A lower bound worked in full for SiF₂⁺ with F1–Si–F2 at 165°, (5e, 4o)

The model geometry is C2v, with these bond lengths in Å: each Si–F 1.56. Angle: F1–Si–F2 120°. From there the angle F1–Si–F2 is set to 165°. H is the Coulomb Hamiltonian of 5 electrons in the 4 natural orbitals of a ²A₁ CASSCF/cc-pVDZ solution, with 13 inner orbitals (7 a₁, 1 b₁, 5 b₂) kept full.

Orbitals (C2v labels; main atomic weights):
1 (b₁): π(Si–F); F 2p 89%, Si 3p 10%
2 (a₂): nonbonding π; F 2p 99%
3 (a₁): σ*(Si–F); Si 3s 67%, F 2p 14%
4 (b₁): Si 3pπ

With E_pq = Σ_σ a†_pσ a_qσ, and leaving out the constant energy of the nuclei and inner orbitals, H = Σ h_pq E_pq + ½ Σ (pq|rs)(E_pq E_rs − δ_qr E_ps). The integrals below, rounded to whole millihartrees (mEh), define this finite model, whose lower bounds say nothing about the continuum. Those not related to them by permutation symmetry are zero.
h₁₁ = −2470, h₂₂ = −2485, h₃₃ = −1978, h₄₄ = −1462, h₁₄ = −240
(11|11) = 489, (22|22) = 518, (33|33) = 427, (44|44) = 401, (11|22) = 503, (11|33) = 326, (11|44) = 420, (22|33) = 324, (22|44) = 426, (33|44) = 345
(12|12) = 325, (13|13) = 10, (14|14) = 91, (23|23) = 6, (24|24) = 96, (34|34) = 36
(11|14) = 114, (12|24) = 143, (13|34) = −11, (14|22) = 125, (14|33) = 6, (14|44) = 69

Enclose its lowest doublet energy E by a trial state and a certificate short enough to check.

Energy bounds are rounded outwards (lower ones down, upper ones up), and floors on eigenvalues and the certificate's constant are rounded down. Gaps come from the printed energies.

The determinant Φ with occupations |2210⟩ has E₀ = 2h₁₁ + 2h₂₂ + h₃₃ + (11|11) + (22|22) + 4(11|22) + 2(11|33) + 2(22|33) − 2(12|12) − (13|13) − (23|23) = −8235. These orthogonal functions have its spin:
E₄₂²Φ/2, with coupling to Φ (24|24) = 96, lies −2h₂₂ + 2h₄₄ − (22|22) + (44|44) − 4(11|22) + 4(11|44) − 2(22|33) + 2(33|44) + 2(12|12) − 2(14|14) + (23|23) − (34|34) = 2077 above it
E₄₁²Φ/2, with coupling to Φ (14|14) = 91, lies −2h₁₁ + 2h₄₄ − (11|11) + (44|44) − 4(11|22) − 2(11|33) + 4(22|44) + 2(33|44) + 2(12|12) + (13|13) − 2(24|24) − (34|34) = 2090 above it
E₃₁E₄₃Φ, with squared norm 2 and coupling to Φ −h₁₄ − (11|14) + (12|24) + 2(13|34) − 2(14|22) − (14|33) = −9
On Φ and these, H − E₀ has the lower triangle [0; 96, 2077; 91, 325, 2090; −9, 143, 69, 1979]. The coefficients 1, −0.04, −0.04, 0.01 give E ≤ −8235 − 7.4045/1.0034 ≤ −8242.37. Full CI, which is numerically exact, gives E ≤ −8242.444, so the correlation energy E₀ − E is 7.444 mEh.

On 5 electrons, H is a sum over pairs of K = (h + h′)/4 + v, where h and h′ act on the pair's two electrons and v is their repulsion. A doublet has on average 4 singlet and 6 triplet pairs. Each costs at least K's lowest eigenvalue for its spin (the D condition). The normalized pair 11 has 2×(−2470)/4 + 489 = −746.0, and 12 has (−2470 − 2485)/4 + 503 ± 325. Here are K's blocks, as rounded lower triangles, each with a floor on its eigenvalues that was proved by exact elimination.
Singlet 11, 14, 22, 33, 44: [−746.0; 76.4, −472.0; 325.0, 202.2, −724.5; 10.0, −15.6, 6.0, −562.0; 91.0, 12.7, 96.0, 36.0, −330.0] ≥ −1074.1
Singlet 12, 24: [−410.8; 208.0, −464.8] ≥ −647.6
Singlet 13, 34: [−776.0; −65.0, −479.0] ≥ −789.7
Singlet 23: at least −785.8
Triplet 12, 24: [−1060.8; 78.0, −656.8] ≥ −1075.4
Triplet 13, 34: [−796.0; 43.0, −551.0] ≥ −803.4
Triplet 14: −654.0
Triplet 23: at least −797.8
So E ≥ −4×1074.1 − 6×1075.4 = −10748.8, a gap of 33669% of the correlation energy.

Holes give the Q condition. The full shell has the Fock elements F₁₁ = −2470 + 489 + 2×503 − 325 + 2×326 − 10 + 2×420 − 91 = 91, F₂₂ = −2485 + 518 + 2×503 − 325 + 2×324 − 6 + 2×426 − 96 = 112, F₃₃ = −1978 + 427 + 2×326 − 10 + 2×324 − 6 + 2×345 − 36 = 387, F₄₄ = −1462 + 401 + 2×420 − 91 + 2×426 − 96 + 2×345 − 36 = 1098 and F₁₄ = 73, and the energy tr(h + F) = −6707. Its 3 holes have −F for h and the same repulsion, and form 1.5 singlet and 1.5 triplet pairs.
Singlet 11, 14, 22, 33, 44: [398.0; 109.6, −83.5; 325.0, 202.2, 406.0; 10.0, −15.6, 6.0, 40.0; 91.0, 46.0, 96.0, 36.0, −697.0] ≥ −712.0
Singlet 12, 24: [726.5; 231.5, −83.0] ≥ −144.6
Singlet 13, 34: [97.0; −41.5, −361.5] ≥ −365.3
Singlet 23: 80.5
Triplet 12, 24: [76.5; 54.5, −275.0] ≥ −283.3
Triplet 13, 34: [77.0; 19.5, −433.5] ≥ −434.3
Triplet 14: −265.5
Triplet 23: 68.5
So E ≥ −6707 − 1.5×712.0 − 1.5×434.3 ≥ −8426.5, a gap of 2473%.

Subtracting squares first does better. Let γ_pq = ⟨E_pq⟩ and Γ_pq,rs = Σ_στ ⟨a†_pσ a†_qτ a_sτ a_rσ⟩ = Γ_qp,sr = Γ_rs,pq in a real state, so that ⟨H⟩ = Σ h_pq γ_pq + ½ Σ (pr|qs) Γ_pq,rs. ‖B‖² is ⟨B†B⟩ summed over any spin components, P†_pq = a†_p↑a†_q↓ + a†_q↑a†_p↓ (one term if p = q), and σ_pq = a†_p σ a_q with Pauli's matrices.
s₁ = ‖P†₁₂ + 0.85P†₂₄‖² = 3.445 − γ₁₁ − 1.7225γ₂₂ − 0.7225γ₄₄ − 1.7γ₁₄ + Γ₁₂,₁₂ + Γ₁₂,₂₁ + 0.7225Γ₂₄,₂₄ + 0.7225Γ₂₄,₄₂ + 1.7Γ₁₂,₂₄ + 1.7Γ₁₂,₄₂
s₂ = ‖P†₂₂ + 0.85P†₁₁ + 0.08P†₄₄‖² = 1.7289 − 0.7225γ₁₁ − γ₂₂ − 0.0064γ₄₄ + 0.36125Γ₁₁,₁₁ + 0.5Γ₂₂,₂₂ + 0.0032Γ₄₄,₄₄ + 0.85Γ₁₁,₂₂ + 0.068Γ₁₁,₄₄ + 0.08Γ₂₂,₄₄
s₃ = ‖σ₂₂ − 0.81σ₁₁‖² = 1.9683γ₁₁ + 3γ₂₂ − 1.9683Γ₁₁,₁₁ + 1.62Γ₁₂,₁₂ + 3.24Γ₁₂,₂₁ − 3Γ₂₂,₂₂
s₄ = ‖P†₂₂ + 0.67P†₁₄ + 0.04P†₄₄‖² = 1.8994 − 0.4489γ₁₁ − γ₂₂ − 0.4505γ₄₄ − 0.0536γ₁₄ + 0.4489Γ₁₄,₁₄ + 0.4489Γ₁₄,₄₁ + 0.5Γ₂₂,₂₂ + 0.0008Γ₄₄,₄₄ + 1.34Γ₁₄,₂₂ + 0.0536Γ₁₄,₄₄ + 0.04Γ₂₂,₄₄
s₅ = ‖P†₁₁ + 0.79P†₁₄ + 0.03P†₄₄‖² = 2.2491 − 1.6241γ₁₁ − 0.625γ₄₄ − 1.6274γ₁₄ + 0.5Γ₁₁,₁₁ + 0.6241Γ₁₄,₁₄ + 0.6241Γ₁₄,₄₁ + 0.00045Γ₄₄,₄₄ + 1.58Γ₁₁,₁₄ + 0.03Γ₁₁,₄₄ + 0.0474Γ₁₄,₄₄
s₆ = ‖σ₁₄ + 0.06σ₃₃ − 0.04σ₄₁‖² = 0.0048γ₁₁ + 0.0108γ₃₃ + 3γ₄₄ − 2.0032Γ₁₄,₁₄ − 1.0016Γ₁₄,₄₁ − 0.0108Γ₃₃,₃₃ + 0.24Γ₁₁,₄₄ − 0.2304Γ₁₃,₃₄ − 0.1152Γ₁₃,₄₃
s₇ = ‖E₂₁ + 0.84E₂₄ + 0.04E₄₂‖² = γ₁₁ + 0.0016γ₂₂ + 0.7056γ₄₄ + 1.68γ₁₄ + Γ₁₂,₂₁ + 0.7072Γ₂₄,₄₂ + 1.68Γ₁₂,₂₄ + 0.08Γ₁₄,₂₂ + 0.0672Γ₂₂,₄₄
s₈ = ‖E₃₄ − 0.69E₁₃ − 0.1E₃₁‖² = 0.01γ₁₁ + 0.4761γ₃₃ + γ₄₄ − 0.2γ₁₄ + 0.4861Γ₁₃,₃₁ + Γ₃₄,₄₃ + 0.138Γ₁₁,₃₃ − 0.2Γ₁₃,₃₄ − 1.38Γ₁₄,₃₃
s₉ = ‖P†₂₃‖² = 2 − γ₂₂ − γ₃₃ + Γ₂₃,₂₃ + Γ₂₃,₃₂
s₁₀ = ‖σ₄₄‖² = 3γ₄₄ − 3Γ₄₄,₄₄

In ⟨H⟩ − 137.8s₁ − 379s₂ − 52.6s₃ − 207s₄ − 132s₅ − 52s₆ − 31s₇ − 49s₈ − 20.2s₉ − 136.2s₁₀, these coefficients change:
constant: −3.445×137.8 − 1.7289×379 − 1.8994×207 − 2.2491×132 − 2×20.2 ≥ −1860.44
γ₁₁: −2470 + 137.8 + 0.7225×379 − 1.9683×52.6 + 0.4489×207 + 1.6241×132 − 0.0048×52 − 31 − 0.01×49 ≈ −1886.34
γ₂₂: −2485 + 1.7225×137.8 + 379 − 3×52.6 + 207 − 0.0016×31 + 20.2 ≈ −1799.29
γ₃₃: −1978 − 0.0108×52 − 0.4761×49 + 20.2 ≈ −1981.69
γ₄₄: −1462 + 0.7225×137.8 + 0.0064×379 + 0.4505×207 + 0.625×132 − 3×52 − 0.7056×31 − 49 − 3×136.2 ≈ −1819.73
γ₁₄: −480 + 1.7×137.8 + 0.0536×207 + 1.6274×132 − 1.68×31 + 0.2×49 ≈ −62.11
Γ₁₁,₁₁: 244.5 − 0.36125×379 + 1.9683×52.6 − 0.5×132 ≈ 145.12
Γ₁₂,₁₂: 503 − 137.8 − 1.62×52.6 ≈ 279.99
Γ₁₂,₂₁: 325 − 137.8 − 3.24×52.6 − 31 ≈ −14.22
Γ₁₃,₃₁: 10 − 0.4861×49 ≈ −13.82
Γ₁₄,₁₄: 420 − 0.4489×207 − 0.6241×132 + 2.0032×52 ≈ 348.86
Γ₁₄,₄₁: 91 − 0.4489×207 − 0.6241×132 + 1.0016×52 ≈ −32.22
Γ₂₂,₂₂: 259 − 0.5×379 + 3×52.6 − 0.5×207 = 123.8
Γ₂₃,₂₃: 324 − 20.2 = 303.8
Γ₂₃,₃₂: 6 − 20.2 = −14.2
Γ₂₄,₂₄: 426 − 0.7225×137.8 ≈ 326.44
Γ₂₄,₄₂: 96 − 0.7225×137.8 − 0.7072×31 ≈ −25.48
Γ₃₃,₃₃: 213.5 + 0.0108×52 ≈ 214.06
Γ₃₄,₄₃: 36 − 49 = −13
Γ₄₄,₄₄: 200.5 − 0.0032×379 − 0.0008×207 − 0.00045×132 + 3×136.2 ≈ 607.66
Γ₁₁,₁₄: 228 − 1.58×132 = 19.44
Γ₁₁,₂₂: 325 − 0.85×379 = 2.85
Γ₁₁,₃₃: 10 − 0.138×49 ≈ 3.24
Γ₁₁,₄₄: 91 − 0.068×379 − 0.03×132 − 0.24×52 ≈ 48.79
Γ₁₂,₂₄: 286 − 1.7×137.8 − 1.68×31 = −0.34
Γ₁₂,₄₂: 250 − 1.7×137.8 = 15.74
Γ₁₃,₃₄: −22 + 0.2304×52 + 0.2×49 ≈ −0.22
Γ₁₃,₄₃: 12 + 0.1152×52 ≈ 17.99
Γ₁₄,₂₂: 286 − 1.34×207 − 0.08×31 = 6.14
Γ₁₄,₃₃: −22 + 1.38×49 = 45.62
Γ₁₄,₄₄: 138 − 0.0536×207 − 0.0474×132 ≈ 120.65
Γ₂₂,₄₄: 96 − 0.08×379 − 0.04×207 − 0.0672×31 ≈ 55.32
Sharing each, unrounded, among its equal moments gives new integrals, and a new K.
Singlet 11, 14, 22, 33, 44: [−652.93; 2.77, −609.88; 2.85, 4.34, −652.04; 3.24, 32.26, 6.00, −562.72; 48.79, 74.33, 55.32, 36.00, 305.46] ≥ −655.56
Singlet 12, 24: [−655.64; −0.06, −603.80] ≥ −655.65
Singlet 13, 34: [−654.83; 1.12, −618.36] ≥ −654.87
Singlet 23: at least −655.65
Triplet 12, 24: [−627.20; −0.28, −552.83] ≥ −627.21
Triplet 13, 34: [−627.19; −1.34, −592.36] ≥ −627.25
Triplet 14: at least −545.44
Triplet 23: at least −627.25
So E ≥ −1860.44 − 4×655.65 − 6×627.25 = −8246.54, a gap of 55%, and with the short trial state −8246.54 ≤ E ≤ −8242.37.

What each square buys, with the weights optimized afresh each time:
square | E ≥ with those up to it | E ≥ with all but it
s₁ | −9774 | −8380.4
s₂ | −9078 | −8994
s₃ | −8832 | −8686
s₄ | −8538 | −8459
s₅ | −8324.0 | −8444
s₆ | −8306.9 | −8259.7
s₇ | −8297.8 | −8282.0
s₈ | −8273.6 | −8290.0
s₉ | −8256.3 | −8267.1
s₁₀ | −8245.0 | −8256.3

A semidefinite program over all squares of aa, a†a† and a†a (DQG) certifies −8243.032 (a gap of 7.9%, in 0.02 s). Adding T1 and T2′, the sums of two squares of cubic operators whose three-electron terms cancel, gives −8242.445 (exact but for rounding).